Sturmian bounds for Be₂Li₂H₄¹⁷⁺ as a piece of the diamond lattice

Nuclei 1–8, of charges 3, 1, 1, 4, 4, 1, 1, 3, are fixed at (0,0,3), (0,2,1), (1,1,2), (2,0,1), (3,1,0), (4,2,1), (5,1,2) and (5,3,0), in units of 0.5/√3. An electron in ℝ³, at distances r₁, …, r₈ from them, has H = −½Δ − 3/r₁ − 1/r₂ − 1/r₃ − 4/r₄ − 4/r₅ − 1/r₆ − 1/r₇ − 3/r₈ in atomic units. We enclose its ground energy E.

Bounds are rounded outwards (lower ones down, upper ones up), and the ratios Mv/v up for E's lower bound and down for its upper one. Gaps and percentages of −E come from the printed bounds.

The point group C₂ makes the sites within {1,8}, {2,7}, {3,6} and {4,5} equivalent. The table gives the distances Rᵢⱼ, the potential of the other charges Zⱼ, and ⟨H⟩ (rounded up) in each nucleus's own 1s orbital. Distances, overlaps and matrices are shown rounded, but used unrounded.
site | to 1 | to 2 | to 3 | to 4 | to 5 | to 6 | to 7 | to 8 | Σ Zⱼ/Rᵢⱼ | 1s energy
1 | 0 | 0.816 | 0.5 | 0.816 | 1.26 | 1.41 | 1.5 | 1.89 | 14.3 | −18.3
2 | 0.816 | 0 | 0.5 | 0.816 | 0.957 | 1.15 | 1.5 | 1.5 | 18.3 | −12.9
3 | 0.5 | 0.5 | 0 | 0.5 | 0.816 | 0.957 | 1.15 | 1.41 | 24.9 | −14.0
4 | 0.816 | 0.816 | 0.5 | 0 | 0.5 | 0.816 | 0.957 | 1.26 | 19.6 | −26.9
Site 4 gives E ≤ −26.9, and merging all 18 units of charge gives E ≥ −162.

In the inner product of −½Δ + k²/2, k/rᵢ = Σₙ Pᵢₙ/n, where Pᵢₙ projects on the n² Sturmians of shell n about site i (hydrogen orbitals, all with exponent k). So H ≥ −k²/2 exactly when K = Σ ZᵢPᵢₙ/n is at most k (Birman–Schwinger). Past shell N, replacing 1/n by 1/(N+1) raises K and gives a lower bound on E, while replacing it by 0 gives an upper bound. As Σₙ Pᵢₙ = 1, either leaves a finite matrix.

For N = 1, K ≤ 9 + ½Σ ZᵢPᵢ₁, and that sum's nonzero eigenvalues are those of Mᵢⱼ = S(Rᵢⱼ)Zⱼ, with the overlap S(R) = (1+kR)e^(−kR). For a positive v, the top one lies between the least and greatest (Mv)ᵢ/vᵢ (Collatz–Wielandt). At k = 11.2, S(0.5) = 0.024, S(0.816) = 0.0011 and the rest are under 0.0005. Here are M, with its columns summed over equivalent sites, and a v:
M | 1,8 | 2,7 | 3,6 | 4,5 | v | Mv/v
1 | 3.000 | 0.001 | 0.024 | 0.004 | 1 | 3.030
2 | 0.003 | 1.000 | 0.024 | 0.005 | 1 | 1.034
3 | 0.073 | 0.024 | 1.000 | 0.102 | 1 | 1.200
4 | 0.003 | 0.001 | 0.025 | 4.098 | 1 | 4.128
So K ≤ 9 + 4.128/2 ≤ 11.2, and E ≥ −62.72.
For the upper bound, K ≥ Σ ZᵢPᵢ₁. At k = 5.2, S(0.5) = 0.267, S(0.816) = 0.075, S(0.957) = 0.041, S(1.15) = 0.017, S(1.26) = 0.011, S(1.41) = 0.0053, S(1.5) = 0.0036 and S(1.89) = 0.00058. Here are M, with its columns summed over equivalent sites, and a v:
M | 1,8 | 2,7 | 3,6 | 4,5 | v | Mv/v
1 | 3.002 | 0.079 | 0.273 | 0.344 | 1 | 5.611
2 | 0.236 | 1.004 | 0.285 | 0.465 | 0 | –
3 | 0.818 | 0.285 | 1.041 | 1.370 | 2 | 5.560
4 | 0.258 | 0.116 | 0.343 | 5.070 | 6 | 5.226
So K reaches 5.226 ≥ 5.2, and E ≤ −13.52.

More shells, with k tuned, give these bounds in interval arithmetic. Only functions invariant under C₂ are needed, as the ground state is positive.
N | functions | tail 18/(N+1) | lower | upper | gap/(−E) | time
1 | 4 | 9 | −61.1 | −13.7 | 163% | 30 ms
2 | 20 | 6 | −39.8 | −18.6 | 73% | 20 ms
3 | 56 | 9/2 | −33.1 | −22.5 | 36% | 30 ms
4 | 120 | 18/5 | −30.8 | −25.4 | 19% | 60 ms
6 | 364 | 18/7 | −29.7 | −28.4 | 4.5% | 0.2 s
8 | 816 | 2 | −29.43 | −28.97 | 1.6% | 0.6 s
10 | 1540 | 18/11 | −29.36 | −29.11 | 0.86% | 2.8 s
From N = 6 to 10 the gap falls like N^−3.2. The upper bound passes site 4's −26.9 by N = 6. An uncertified Ritz calculation in 434 Gaussians gives −29.27.

A cut only misprices the weight beyond it. Here, uncertified, are the N = 10 trial state's weights ⟨Pᵢₙ⟩ in percent, the Gaussians' ⟨1/rᵢ⟩ = −∂E/∂Zᵢ, and the same derivative of the N = 2 lower bound.
site | n=1 | 2 | 3 | 4 | 5 | 6 | 7 | n>7 | ⟨1/rᵢ⟩ | at N=2
1 | 0.2 | 1.7 | 8.1 | 20.9 | 28.0 | 19.8 | 9.0 | 12.3 | 1.02 | 2.67
2 | 0.3 | 3.4 | 15.5 | 32.6 | 28.5 | 9.4 | 3.6 | 6.7 | 1.18 | 2.67
3 | 3.9 | 17.8 | 34.3 | 26.8 | 9.1 | 3.0 | 1.4 | 3.7 | 1.69 | 2.75
4 | 42.7 | 31.4 | 17.5 | 5.4 | 1.2 | 0.5 | 0.3 | 1.0 | 3.36 | 5.55
So ⟨−½Δ⟩ ≈ −29.27 + 6×1.02 + 2×1.18 + 2×1.69 + 8×3.36 ≈ 9.5. Cutting only some sites from 8 shells to 2 drops the lower bound from −29.43 to −34.46 for {1,8} (17% of −E), −30.62 for {2,7} (4.1%), −30.08 for {4,5} (2.2%) and −30.05 for {3,6} (2.1%).

Changing the charge of {3,6}, at N = 8:
charge | E
0.25 | [−26.93, −26.48]
0.5 | [−27.76, −27.31]
0.75 | [−28.59, −28.13]
1 | [−29.43, −28.97]
1.25 | [−30.28, −29.82]
1.5 | [−31.14, −30.67]
E is concave in it, with slope −2⟨1/r₃⟩. So the chords from 1 to 0.25 and 1.5 prove 1.3 ≤ ⟨1/r₃⟩ ≤ 2.17.